A two-electron ZnO quantum dot in a magnetic field

Two electrons move in a continuous plane with ħω₀ = 10 meV of parabolic confinement and a perpendicular field of 10 T. ZnO is modelled by one band with m* = 0.3, dielectric constant 8.5 and |g*| = 2, taking 1 hartree = 27211.4 meV and μ_B = 0.057884 meV/T as exact. Is the ground state a singlet or a triplet?

Bounds on ε, on energies and on the fields at which levels change order are rounded outwards (lower ones down, upper ones up). Percentages come from the printed bounds.

In meV, ½ħω_c = 0.057884 × 10/0.3 = 1.9294667, ħω = √(10² + 1.9294667²) = 10.184441, and the effective hartree is 27211.4 × 0.3/8.5² = 112.98851. So the relative motion is p² + r²/4 + λ/r with λ = √(112.98851/10.184441) = 3.3307999. If λ/r raises its lowest level of angular momentum m by ε, the energy is 10.184441(2 + m + ε) − 1.9294667m, less 2 × 0.057884 × 10 = 1.157680 for the triplets of odd m. Only m ≥ 0 can win.

In the free state, Bazley gives ε ≥ min(λ/⟨r⟩, 2), and first order ε ≤ λ⟨r⟩/(2m + 1). The tangent 1/r ≥ 3/2a − r²/2a³ leaves an oscillator.
m | ⟨r⟩ | Bazley | a | tangent | first order
0 | √(π/2) | 2.000 | 2.1 | 2.3791 + 1(√0.2807 − 1), so 1.908 | 4.175
1 | (3/2)√(π/2) | 1.771 | 2.4 | 2.0817 + 2(√0.5181 − 1), so 1.521 | 2.088
2 | (15/8)√(π/2) | 1.417 | 2.7 | 1.8504 + 3(√0.6616 − 1), so 1.290 | 1.566

Now let f be that state times n powers of r. Rayleigh–Ritz gives upper bounds, and the inner projection λ/r ≥ λ|g⟩⟨g|r|g⟩⁻¹⟨g|, on the functions g = (free Hamiltonian − energy)f, gives lower ones.
m | at λ = 0 | simple bounds | n = 8
0 | 20.369 | [40.737, 62.889] | [45.82354, 45.82355]
1 | 27.466 | [45.502, 48.732] | [45.86235, 45.86236]
2 | 36.879 | [51.310, 52.828] | [51.71830, 51.71831]
The tangent at a = 3 puts m = 3 above 55.556 even with the Zeeman term, and rises by about 6.9 for each further m. So the ground state is the m = 0 singlet, with the m = 1 triplet 0.03880 to 0.03882 meV higher. Of the listed m, the simple bounds would leave m = 0 and 1 open.

The first five m have these energies at other fields, where a higher m may lie lower.
B (T) | ħω | λ | m = 0 | m = 1 | m = 2 | m = 3 | m = 4
0 | √(100 + 0²) = 10.00 | 3.361 | [45.157, 45.158] | [48.208, 48.209] | [54.695, 54.696] | [62.590, 62.591] | [71.168, 71.169]
2.5 | √(100 + 0.48237²) = 10.012 | 3.359 | [45.199, 45.200] | [47.483, 47.484] | [53.786, 53.787] | [60.919, 60.920] | [69.315, 69.316]
5 | √(100 + 0.96473²) = 10.046 | 3.354 | [45.325, 45.326] | [46.851, 46.852] | [52.988, 52.989] | [59.379, 59.380] | [67.615, 67.616]
15 | √(100 + 2.89420²) = 10.4104 | 3.294 | [46.636, 46.637] | [45.223, 45.224] | [50.867, 50.868] | [54.489, 54.490] | [62.288, 62.289]
20 | √(100 + 3.859²) = 10.72 | 3.247 | [47.740, 47.741] | [44.911, 44.912] | [50.405, 50.406] | [52.755, 52.756] | [60.451, 60.452]
30 | √(100 + 5.7884²) = 11.554 | 3.127 | [50.708, 50.709] | [45.141, 45.142] | [50.510, 50.511] | [50.507, 50.508] | [58.203, 58.204]

These selected pairs of levels provably change order:
m | n | between (T) | width/upper end | time
0 and 1 | 2 | 7.08 and 26.68 | 73% | 0.49 s
0 and 1 | 3 | 10.114 and 10.159 | 0.44% | 0.29 s
0 and 1 | 4 | 10.13206 and 10.13228 | 0.0022% | 0.20 s
0 and 1 | 6 | 10.13212 and 10.13213 | 9.9×10⁻⁵% | 0.19 s
1 and 3 | 8 | 60.55714 and 60.55715 | 1.7×10⁻⁵% | 0.32 s